Weighted cluster bounds for the t–J model on the kagome lattice at n = 1/2

Spin-½ electrons move on an infinite two-dimensional lattice with sites A, B and C in each cell, and the operators c are projected so that no site is doubly occupied. Each cell's bonds, with the far end's cell offset in brackets, are A–B, A–C, B–C, B–A(1,0), C–A(0,1), B–C(1,−1). Each site has four bonds.

  H = Σ_bonds [−t T_ij + J(S_i·S_j − (1/4) n_i n_j)],

with T_ij = Σ_σ (c†_iσ c_jσ + h.c.), n_i = n_i↑ + n_i↓ and S_i the spin at i. Here t = −1 and J = 0.4. There are n = 1/2 electrons per site, or 3/2 per cell, and e is the ground-state energy per site. How well do clusters of 2 to 10 sites bound e from below?

Bounds are rounded outwards (lower ones down, upper ones up), and a tiny safety margin can shift even round values. Unless stated otherwise, gaps and percentages come from the printed numbers.

Single bonds. First write H as a sum of two-site operators h.
  6 per cell: h = T_12 + 0.4 S_1·S_2 − 0.1 n_1 n_2. With N = 0 to 2 electrons the lowest levels are 0, −1 and −0.4.
A bond holds N = 1 on average, and that level lies on the levels' lower convex hull, so e ≥ 2 × [−1] = −2.0000.

Upper bounds come from trial states. Uncorrelated sites, filled at random, have energy −0.05. A Fermi sea with one fixed spin direction on each site (a net spin of 0.25 per site) gives e ≤ −0.8643. Separate strips holding 8/9 of the bonds, in matrix-product states of bond dimension 50, give e ≤ −0.8114. A gap is the distance from a lower bound to −0.8643, relative to the energy −0.05 + 0.8643 = 0.8143 gained over the uncorrelated sites.

Anderson's clusters. Averaging a ground state over the lattice's symmetries keeps its energy and gives equivalent terms equal means. All sites are equivalent. So if a cluster operator h has the same total coefficient, for each type of term, as one cell of H − μ Σ n_i, then 3e − 1.5μ = ⟨h⟩, which is at least the lowest level λ of h over all sectors of particle number and Sᶻ. Each bound has its own best μ, and a cluster's means refer to a mixture of the lowest states of h with the right density. The table gives the lower bound on e when each total is shared equally, and when the shares are optimized. Sites are named by position, so B10 is site B of cell (1,0).
row | sites | shape | bonds | largest sector | equal weights | optimized | gap | seconds
(a) | A00 B00 C00 | triangle | 3 | 6 | −1.0001 | −1.0001 | 17% | <0.1
(b) | A00 B00 C00 A01 | triangle, one dangling site | 4 | 12 | −1.2406 | −1.0001 | 17% | <0.1
(c) | A01 B01 C01 C10 A11 | two triangles | 6 | 30 | −1.0206 | −1.0001 | 17% | <0.1
(d) | A01 B01 C01 A02 C10 A11 | two triangles, one dangling site | 7 | 90 | −1.1424 | −1.0001 | 17% | 0.3
(e) | A01 B01 C01 A10 B10 C10 A11 | three triangles | 9 | 210 | −1.0167 | −0.9781 | 14% | 0.4
(f) | A01 B01 C01 A02 B02 C10 A11 C11 | two triangles, 6-ring | 10 | 560 | −1.1510 | −1.0001 | 17% | 1
(g) | A01 B01 C01 A02 C10 A11 B11 C11 | three triangles, one dangling site | 10 | 560 | −1.1023 | −0.9781 | 14% | 4
(h) | A01 B01 C01 A02 B02 C10 A11 B11 C11 | three triangles, 6-ring | 12 | 1680 | −1.0759 | −0.9781 | 14% | 11
(i) | A01 B01 C01 A10 B10 C10 A11 B11 C11 | four triangles | 12 | 1680 | −0.9941 | −0.9373 | 9.0% | 2
(j) | A01 B01 C01 A02 B02 C10 A11 B11 C11 A12 | four triangles, 6-ring | 14 | 4200 | −1.0546 | −0.9739 | 13% | 23
With equal weights (b), (c), (d), (e), (f), (g), (h) and (j) each lose to some smaller cluster. Optimized, (e) with 7 sites beats every equal-weight row.

Number the sites as listed, from 1. Row (b) has bonds 12 13 23 34. Its optimized weights, at μ = −2, round to
  h = 2 T_12 + 4(T_13 + T_23)/2 + 1.23 S_1·S_2 + 1.19(S_1·S_3 + S_2·S_3)/2 − 0.02 S_3·S_4 − 0.31 n_1 n_2 − 0.3(n_1 n_3 + n_2 n_3)/2 + 0.01 n_3 n_4 + 4(n_1 + n_2)/2 + 2 n_3.
With 0, 1, 2, … electrons the lowest levels are about 0.000, 0.000, −0.002, 0.002, 4.47. The proved minimum gives e ≥ [−0.0017 − 2 × 1.5]/3 ≥ −1.0006. A separate certificate, not shown, has less rounded coefficients, and its own minimum over all particle numbers gives −1.0001.

Row (c) has bonds 12 13 23 24 25 45. Its optimized weights, at μ = −1.69, round to
  h = 4.31(T_12 + T_23 + T_24 + T_25)/4 + 1.69(T_13 + T_45)/2 + 1.6(S_1·S_2 + S_2·S_3 + S_2·S_4 + S_2·S_5)/4 + 0.8(S_1·S_3 + S_4·S_5)/2 − 0.4(n_1 n_2 + n_2 n_3 + n_2 n_4 + n_2 n_5)/4 − 0.2(n_1 n_3 + n_4 n_5)/2 + 3.38(n_1 + n_3 + n_4 + n_5)/4 + 1.69 n_2.
The levels are about 0.00, −0.465, −0.465, −0.465, 0.90, 3.87. The proved minimum gives e ≥ [−0.4651 − 1.69 × 1.5]/3 ≥ −1.0001.

Row (i) has bonds 12 13 23 26 27 45 46 56 67 78 79 89. In its certificate, at μ = −0.71, h is the sum over rows of the coefficient times the average of the operators.
operators | equal share | mean at equal shares (uncertified) | optimized coefficient, rounded
T_ij, total 6:
  T_12, T_23, T_46, T_56, T_78, T_79 | 1/2 | −0.38 | 3.22
  T_13, T_45, T_89 | 1/4 | −0.69 | 0.82
  T_26, T_27, T_67 | 1/4 | −0.53 | 1.96
S_i·S_j, total 2.4:
  S_1·S_2, S_2·S_3, S_4·S_6, S_5·S_6, S_7·S_8, S_7·S_9 | 1/2 | 0.05 | 2.09
  S_1·S_3, S_4·S_5, S_8·S_9 | 1/4 | 0.03 | 0.58
  S_2·S_6, S_2·S_7, S_6·S_7 | 1/4 | 0.05 | −0.27
n_i n_j, total −0.6:
  n_1 n_2, n_2 n_3, n_4 n_6, n_5 n_6, n_7 n_8, n_7 n_9 | 1/2 | 0.22 | −0.15
  n_1 n_3, n_4 n_5, n_8 n_9 | 1/4 | 0.12 | −0.68
  n_2 n_6, n_2 n_7, n_6 n_7 | 1/4 | 0.21 | 0.23
n_i, total 2.13:
  n_1, n_3, n_4, n_5, n_8, n_9 | 2/3 | 0.49 | 1.64
  n_2, n_6, n_7 | 1/3 | 0.53 | 0.49
The levels are about 0.00, −0.89, −1.749, −1.748, −1.753, −1.752, −1.750, −1.37, −0.85, 0.62. The proved minimum gives e ≥ [−1.7529 − 0.71 × 1.5]/3 = −0.9393. A separate certificate with less rounded coefficients gives −0.9373. Equal weights let ⟨T_12⟩ exceed ⟨T_13⟩ by 0.31, and the optimum brings both to about −0.46.

Reweighting (i) gains 0.0568, or 44% of its gap at equal weights. By the unrounded bounds of separate runs, reweighting only T_ij gives 86% of that gain, only n_i n_j gives 45%, only S_i·S_j gives 24% and only n_i gives 4%. Reweighting all but T_ij gives 63%, all but n_i n_j gives 96%, all but S_i·S_j gives 99% and all but n_i gives over 99%.

The gap 0.0730 of (i) splits among the terms of H by the difference of their uncertified means:
term | coefficient per site | mean in the bound | in the best trial state | part of the gap
T_ij | 2 | −0.4599 | −0.4322 | 0.0554
S_i·S_j | 0.8 | 0.0271 | 0.0508 | 0.0190
n_i n_j | −0.2 | 0.1958 | 0.2033 | −0.0015
These approximate parts add up to 0.0729.

Result: −0.9373 ≤ e ≤ −0.8643, a gap of 9.0%. The lower bound comes from the separate certificate for row (i).